One electron on the bare nuclei of C₅H₉N (SMILES C=C/C=C/NC)

The 15 nuclei of C₅H₉N are fixed by this idealized Z-matrix, in bohr and degrees:
C1
C2 C1 2.55
C3 C2 2.75 C1 123
C4 C3 2.55 C2 123 C1 180
N5 C4 2.6 C3 126 C2 180
C6 N5 2.75 C4 124 C3 −165
H7 C1 2.05 C2 120 C3 180
H8 C1 2.05 C2 122 C3 0
H9 C2 2.05 C1 119 H7 0
H10 C3 2.05 C2 118 C1 0
H11 C4 2.05 C3 121 C2 0
H12 N5 1.9 C4 115 C3 −10
H13 C6 2.05 N5 111 C4 70
H14 C6 2.05 N5 110 C4 −170
H15 C6 2.05 N5 111 C4 −50
One nonrelativistic electron in ℝ³ has H = −½Δ − Σ Zᵢ/rᵢ in atomic units. We enclose the deepest levels of this ion, C₅H₉N⁴⁵⁺.

Bounds are rounded outwards (lower ones down, upper ones up). Percentages come from the printed numbers.

Near a nucleus Z, the other 14 attract by Φ + U₁ + U₂ + …, where the multipole Uₗ has the angular mean square (Mₗrˡ)²/(2l+1), so M₁ is the field. Its 1s level should be near e = −Z²/2 − Φ. Distances are shown rounded, but all sums use them unrounded.
C1: Φ = 6/2.55 + 6/4.66 + 6/6.99 + 7/9.25 + 6/11.7 + 2×1/2.05 + 1/3.97 + 1/5.11 + 1/7.67 + 1/9.43 + 2×1/12.1 + 1/13.2 ≈ 7.671, so e ≈ −25.671. The fields, 0.92 from C2, 0.28 from C3, 0.24 from H7, 0.24 from H8 and 10 more, combine to M₁ = 1.29; M₂ = 0.452 and M₃ = 0.213.
C2: Φ = 6/2.55 + 6/2.75 + 6/4.66 + 7/7.11 + 6/9.36 + 1/3.99 + 1/4.03 + 1/2.05 + 1/4.13 + 1/5.13 + 1/7.66 + 1/9.79 + 1/11.0 + 1/9.68 ≈ 9.299, so e ≈ −27.299. The fields, 0.92 from C1, 0.79 from C3, 0.28 from C4, 0.24 from H9 and 10 more, combine to M₁ = 0.798; M₂ = 0.544 and M₃ = 0.246.
C3: Φ = 6/4.66 + 6/2.75 + 6/2.55 + 7/4.59 + 6/7.09 + 1/6.51 + 1/5.17 + 1/4.13 + 1/2.05 + 1/4.01 + 1/4.92 + 1/7.71 + 1/8.54 + 1/7.77 ≈ 10.099, so e ≈ −28.099. The fields, 0.92 from C4, 0.79 from C2, 0.33 from N5, 0.28 from C1 and 10 more, combine to M₁ = 0.768; M₂ = 0.596 and M₃ = 0.246.
C4: Φ = 6/6.99 + 6/4.66 + 6/2.55 + 7/2.6 + 6/4.72 + 1/8.65 + 1/7.71 + 1/5.11 + 1/3.97 + 1/2.05 + 1/3.81 + 1/5.47 + 1/6.37 + 1/5.23 ≈ 10.435, so e ≈ −28.435. The fields, 1.0 from N5, 0.92 from C3, 0.28 from C2, 0.27 from C6 and 10 more, combine to M₁ = 0.736; M₂ = 0.673 and M₃ = 0.278.
N5: Φ = 6/9.25 + 6/7.11 + 6/4.59 + 6/2.6 + 6/2.75 + 1/11.0 + 1/9.59 + 1/7.71 + 1/5.08 + 1/3.89 + 1/1.9 + 2×1/3.98 + 1/3.95 ≈ 9.351, so e ≈ −33.851. The fields, 0.89 from C4, 0.79 from C6, 0.28 from C3, 0.28 from H12 and 10 more, combine to M₁ = 0.881; M₂ = 0.524 and M₃ = 0.254.
C6: Φ = 6/11.7 + 6/9.36 + 6/7.09 + 6/4.72 + 7/2.75 + 1/13.3 + 1/12.2 + 1/9.54 + 1/7.78 + 1/4.98 + 1/3.98 + 3×1/2.05 ≈ 8.122, so e ≈ −26.122. The fields, 0.93 from N5, 0.27 from C4, 0.24 from H13, 0.24 from H14 and 10 more, combine to M₁ = 1.26; M₂ = 0.309 and M₃ = 0.230.

Cutting space into disjoint balls and their exterior, with Neumann conditions, lowers every level. For a nucleus alone in a ball of radius d, the slopes of hydrogen's regular s and p solutions at Zd give floors, in units of Z²: N (d = 0.8) has its first two levels above −0.503×49 and −0.181×49; C (d = 0.9) has its first two levels above −0.504×36 and −0.183×36; H (d = 0.6) has no level under −2.557. In N5's ball the others attract by at most Σ Z/(distance − 0.8) ≈ 6/8.45 + 6/6.31 + 6/3.79 + 6/1.8 + 6/1.95 + 1/10.2 + 1/8.79 + 1/6.91 + 1/4.28 + 1/3.09 + 1/1.1 + 2×1/3.18 + 1/3.15, which rounds up to 12.5. The exterior's potential is harmonic, so it is lowest on some ball's surface. For each ball, here are that attraction, the floors under its first two levels, and the floor under the potential on its surface.
ball | others | first | second | surface
C1 | 10.5 | −28.7 | −17.1 | −17.2
C2 | 12.9 | −31.1 | −19.5 | −19.6
C3 | 14.0 | −32.2 | −20.6 | −20.7
C4 | 14.6 | −32.8 | −21.2 | −21.3
N5 | 12.5 | −37.2 | −21.4 | −21.3
C6 | 11.2 | −29.4 | −17.8 | −17.9
H12 (the worst H) | 13.5 | −16.1 | – | −15.2
So at most 6 levels lie under ρ = −21.4, set by N5's second level, and the ground energy is at least −37.2, against −1058 for the united atom.

With that count, Temple's lower bound lies about σ²/(−21.4 − e) under the energy of a trial function with variance σ². A plain 1s has σ² ≈ M₁²/Z² + 9M₂²/2Z⁴ + 45M₃²/Z⁶. The factor 1 + Σ Uₗ(1/(lZ²) + r/((l+1)Z)), over l ≤ L, cancels those multipoles and gains about 9M₁²/4Z⁴ + 15M₂²/2Z⁶ + 525M₃²/8Z⁸.
C1: σ² ≈ 1.29²/36 + 0.452²/288 + 0.213²/1037 ≈ 0.047, and with every remainder bounded it is at most 0.048, costing 0.048/4.27 = 0.011. Polarizing gains 0.0029 + 3.3×10⁻⁵ + 1.8×10⁻⁶, and leaves σ² ≤ 0.0012, 0.00017, 9.8×10⁻⁵ for L = 1, 2, 3.
C2: σ² ≈ 0.798²/36 + 0.544²/288 + 0.246²/1037 ≈ 0.019, and with every remainder bounded it is at most 0.019, costing 0.019/5.90 = 0.0032. Polarizing gains 0.0011 + 4.8×10⁻⁵ + 2.4×10⁻⁶, and leaves σ² ≤ 0.0012, 9.7×10⁻⁵, 2.2×10⁻⁵ for L = 1, 2, 3.
C3: σ² ≈ 0.768²/36 + 0.596²/288 + 0.246²/1037 ≈ 0.018, and with every remainder bounded it is at most 0.018, costing 0.018/6.70 = 0.0027. Polarizing gains 0.0010 + 5.7×10⁻⁵ + 2.4×10⁻⁶, and leaves σ² ≤ 0.0014, 0.00011, 2.1×10⁻⁵ for L = 1, 2, 3.
C4: σ² ≈ 0.736²/36 + 0.673²/288 + 0.278²/1037 ≈ 0.017, and with every remainder bounded it is at most 0.017, costing 0.017/7.04 = 0.0024. Polarizing gains 0.00094 + 7.3×10⁻⁵ + 3.0×10⁻⁶, and leaves σ² ≤ 0.0018, 0.00013, 2.2×10⁻⁵ for L = 1, 2, 3.
N5: σ² ≈ 0.881²/49 + 0.524²/534 + 0.254²/2614 ≈ 0.016, and with every remainder bounded it is at most 0.017, costing 0.017/12.5 = 0.0014. Polarizing gains 0.00073 + 1.8×10⁻⁵ + 7.3×10⁻⁷, and leaves σ² ≤ 0.00058, 3.8×10⁻⁵, 7.0×10⁻⁶ for L = 1, 2, 3.
C6: σ² ≈ 1.26²/36 + 0.309²/288 + 0.230²/1037 ≈ 0.044, and with every remainder bounded it is at most 0.046, costing 0.046/4.72 = 0.0097. Polarizing gains 0.0028 + 1.5×10⁻⁵ + 2.1×10⁻⁶, and leaves σ² ≤ 0.00070, 0.00017, 9.2×10⁻⁵ for L = 1, 2, 3.

Lehmann's method treats the 6 functions together: if (H−λ)(H−ρ) is negative on the span of m of them, m levels lie between λ and ρ. Terms between sites are bounded by Cauchy–Schwarz. This and Ritz's upper bounds take 1.0 s of interval arithmetic. The table has each level's enclosure without polarization, its widths before rounding as L grows, and the best enclosure.
level | near | L=0 | widths at L=1, 2, 3 | best | width/Φ
1 | N5 | [−33.8522, −33.8507] | 5×10⁻⁵, 3×10⁻⁶, 5×10⁻⁷ | [−33.8515297, −33.8515291] | 6×10⁻⁶%
2 | C4 | [−28.4379, −28.4354] | 0.0003, 2×10⁻⁵, 7×10⁻⁶ | [−28.436490, −28.436482] | 8×10⁻⁵%
3 | C3 | [−28.1018, −28.0990] | 0.0002, 2×10⁻⁵, 6×10⁻⁶ | [−28.100193, −28.100186] | 7×10⁻⁵%
4 | C2 | [−27.3019, −27.2986] | 0.0002, 2×10⁻⁵, 4×10⁻⁶ | [−27.299775, −27.299770] | 5×10⁻⁵%
5 | C6 | [−26.1318, −26.1221] | 0.0001, 3×10⁻⁵, 2×10⁻⁵ | [−26.12499, −26.12496] | 0.0004%
6 | C1 | [−25.682, −25.670] | 0.0003, 4×10⁻⁵, 2×10⁻⁵ | [−25.67374, −25.67371] | 0.0004%

The C levels spread over at least 2.76, from C4 up to C1. To more digits C1's e is in [−25.6707563, −25.6707562], so level 6 lies between 0.00295 and 0.00299 below it. The balls' −37.2 was 9.9% too low.